Anticommutation bounds for the Kitaev model on a 12-site fragment of the triangular lattice

With Pauli matrices X, Y, Z on 12 sites, H is the sum of
−3XᵢXⱼ on i–j = 1–2, 3–5, 6–7, 8–10, 11–12
−2YᵢYⱼ on i–j = 2–3, 5–6, 7–8, 10–11
−ZᵢZⱼ on i–j = 1–3, 2–4, 5–7, 6–8, 9–11, 10–12
Bound its lowest eigenvalue E₀.

Bounds are rounded outwards (lower ones down, upper ones up). Percentages come from the printed bounds.

The 15 terms alone give E₀ ≥ −5×3 − 4×2 − 6×1 = −29. If strings P anticommute in pairs, (Σ cP)² = Σ c². Split H into such groups, and add up their minima:
  −3X₁X₂ − Z₂Z₄ ≥ −√10
  −3X₃X₅ − 2Y₂Y₃ − Z₁Z₃ ≥ −√14
  −3X₆X₇ − 2Y₅Y₆ − Z₅Z₇ ≥ −√14
  −3X₈X₁₀ − 2Y₇Y₈ − Z₆Z₈ ≥ −√14
  −3X₁₁X₁₂ − 2Y₁₀Y₁₁ − Z₁₀Z₁₂ ≥ −√14
  −Z₉Z₁₁ ≥ −1
So E₀ ≥ −√10 − 4×√14 − 1 ≥ −19.129.

Halving some terms between two groups does better:
  −3X₁X₂ − Y₂Y₃ − Z₂Z₄ ≥ −√11
  −3X₃X₅ − Y₂Y₃ − Z₁Z₃ ≥ −√11
  −3X₆X₇ − 2Y₅Y₆ − Z₅Z₇ ≥ −√14
  −3X₈X₁₀ − 2Y₇Y₈ − Z₆Z₈ ≥ −√14
  −1.5X₁₁X₁₂ − Y₁₀Y₁₁ − Z₉Z₁₁ ≥ −√4.25
  −1.5X₁₁X₁₂ − Y₁₀Y₁₁ − Z₁₀Z₁₂ ≥ −√4.25
So E₀ ≥ −2×√11 − 2×√14 − 2×√4.25 ≥ −18.240.

From above, take a stabilizer state with X₁X₂ = X₃X₅ = X₆X₇ = X₈X₁₀ = X₁₁X₁₂ = +1. The other 10 terms average 0, as each anticommutes with one of these (Y₂Y₃ with X₁X₂, Y₅Y₆ with X₃X₅, Y₇Y₈ with X₆X₇, Y₁₀Y₁₁ with X₈X₁₀, Z₁Z₃ with X₁X₂, Z₂Z₄ with X₁X₂, Z₅Z₇ with X₃X₅, Z₆Z₈ with X₆X₇, …). So E₀ ≤ −5×3 = −15.

A Lanczos vector on 4096 states certifies E₀ ≤ −17.03718. Relative to that upper bound, the groups are 7.1% off and the stabilizer state 12%. A moment bound minimizes ⟨H⟩ requiring only ⟨O†O⟩ ≥ 0, for O in the span of 1 and:
  the 36 single Paulis (11 moments after symmetry): no gain over −29
  the 15 terms, knowing only which anticommute (Lovász): E₀ ≥ −18.100, 6.2% off
  the terms, with their true products (51 moments): E₀ ≥ −18.100, 6.2% off
  + all strings on a site or bond (106 moments): E₀ ≥ −17.856, 4.8% off
  + products of touching terms (202 moments, 0.1 s): E₀ ≥ −17.129, 0.54% off
  + products of any two terms (488 moments, 0.5 s): E₀ ≥ −17.0386, 0.0083% off

Uncertified means of each type of term:
term | Lovász | last relaxation | a ground state
XX | 0.829 | 0.856 | 0.857
YY | 0.449 | 0.345 | 0.344
ZZ | 0.347 | 0.240 | 0.239